A donor at the centre of a square quantum well

An electron between hard walls at z = 0 and 0.75 has H = ½p² − 1/r, with r measured from z = 0.375 on the axis, in effective atomic units. In the continuum, enclose E, the third level with L_z = 0 that is even about the midplane, measured from (8/9)π².

Bounds are rounded outwards (lower ones down, upper ones up), with the costs Δ rounded down, and θ and the lowest K up. Percentages come from the printed bounds, and the one after “at most” is rounded up.

With ρ the distance in the plane, 1/r ≤ 1/ρ gives the two-dimensional level n = 5/2, E ≥ −2/25.

Subband n is sin(nπz/0.75). The next six subbands of even parity, 3, 5, 7, 9, 11 and 13, cost 8, 24, 48, 80, 120 and 168 times (8/9)π² more than the lowest, or at least Δ = 70.1, 210, 421, 701, 1052 and 1473. Hydrogen's ground state gives ⟨1/r⟩ ≤ √(2⟨K⟩) for the whole kinetic energy K. The ratio of that bound to K's excess over the threshold falls as K grows. So in the higher subbands it is greatest at their lowest K, about 79, where it's √158/70.1 ≤ θ = 0.18. So 0.82Δ is left after the attraction. Let V(ρ) be the elements of 1/r from the lowest subband, with V₁ the diagonal one. Keeping that subband alone, the planar well of depth V₁ bounds E from above. Completing a square with each higher subband's remaining cost gives the deeper well W = V₁ + ΣV²/(0.82Δ), which bounds it from below. The table shows three of the V. Its W sums five, unrounded, and charges the rest of the variance to the sixth Δ.
ρ | 1/ρ | V₁ | V to 3 | V to 5 | V to 7 | variance of 1/r | W | 1/ρ + 0.0001
0.03 | 33.3 | 12.9 | −6.7 | 4.0 | −2.7 | 76 | 13.8 | 33.3
0.06 | 16.7 | 9.40 | −3.7 | 1.6 | −0.88 | 17 | 9.65 | 16.7
0.1 | 10.0 | 7.03 | −2.0 | 0.59 | −0.24 | 4.4 | 7.10 | 10.0
0.3 | 3.33 | 3.08 | −0.26 | −0.0073 | −0.0069 | 0.068 | 3.08 | 3.33
0.6 | 1.67 | 1.63 | −0.044 | −0.0058 | −0.0020 | 0.0019 | 1.63 | 1.67
1 | 1.00 | 0.991 | −0.010 | −0.0017 | −5.8e-4 | 1.1e-4 | 0.991 | 1.00
3 | 0.333 | 0.333 | −3.9e-4 | −7.2e-5 | −2.5e-5 | 1.6e-7 | 0.333 | 0.333
6 | 0.167 | 0.167 | −4.9e-5 | −9.1e-6 | −3.2e-6 | 2.5e-9 | 0.167 | 0.167
10 | 0.100 | 0.100 | −1.1e-5 | −2.0e-6 | −6.9e-7 | 1.2e-10 | 0.100 | 0.100
30 | 0.0333 | 0.0333 | −4.0e-7 | −7.3e-8 | −2.6e-8 | 1.6e-13 | 0.0333 | 0.0334
The last column is proved to exceed W, so E ≥ −0.0001 − 1²/(2·2.5²) ≥ −0.0801, which gains nothing. The mean squared separation along z is 0.5625·(1/12 − 0.5/π²) ≈ 0.01838, so far out V₁ ≈ 1/ρ − 0.00919/ρ³.

Fine staircases put V₁'s level between −0.072932 and −0.072835, so E ≤ −0.072835. All the V² add up to the variance of 1/r in the lowest subband, so W's sum can stop after a few terms, with the remainder charged to the next Δ:
terms | next Δ | lower | gap/binding | seconds
0 | 70.1 | −0.073233 | 0.55% | 0.7
1 | 210 | −0.073136 | 0.41% | 0.7
2 | 421 | −0.073120 | 0.39% | 0.7
3 | 701 | −0.073115 | 0.38% | 0.8
5 | 1473 | −0.073113 | 0.38% | 0.8
So one subband misses at most 0.39% of the binding energy, which is taken at the upper bound. The staircases' own error is 35% of the last gap.

The one-subband state has ⟨ρ⟩ ≈ 10.4 and ⟨V₁⟩ ≈ 0.141, and ⟨V²⟩/Δ is 0.0089/70.1 ≈ 1.3e-4 for 3, 0.0026/210 ≈ 1.2e-5 for 5, 0.0013/421 ≈ 3.1e-6 for 7, 7.9e-4/701 ≈ 1.1e-6 for 9 and 5.2e-4/1052 ≈ 4.9e-7 for 11 (uncertified).

Moving the donor (at the centre only odd n couple):
its z | θ | lower | upper | gap/binding
0.375 | 0.18 | −0.073113 | −0.072835 | 0.38%
9/32 | 0.32 | −0.072474 | −0.071964 | 0.71%
0.1875 | 0.32 | −0.070335 | −0.069735 | 0.86%
0.09375 | 0.32 | −0.067377 | −0.067030 | 0.52%
0 | 0.32 | −0.064750 | −0.064579 | 0.26%
−0.1875 | 0.32 | −0.0608992 | −0.0608092 | 0.15%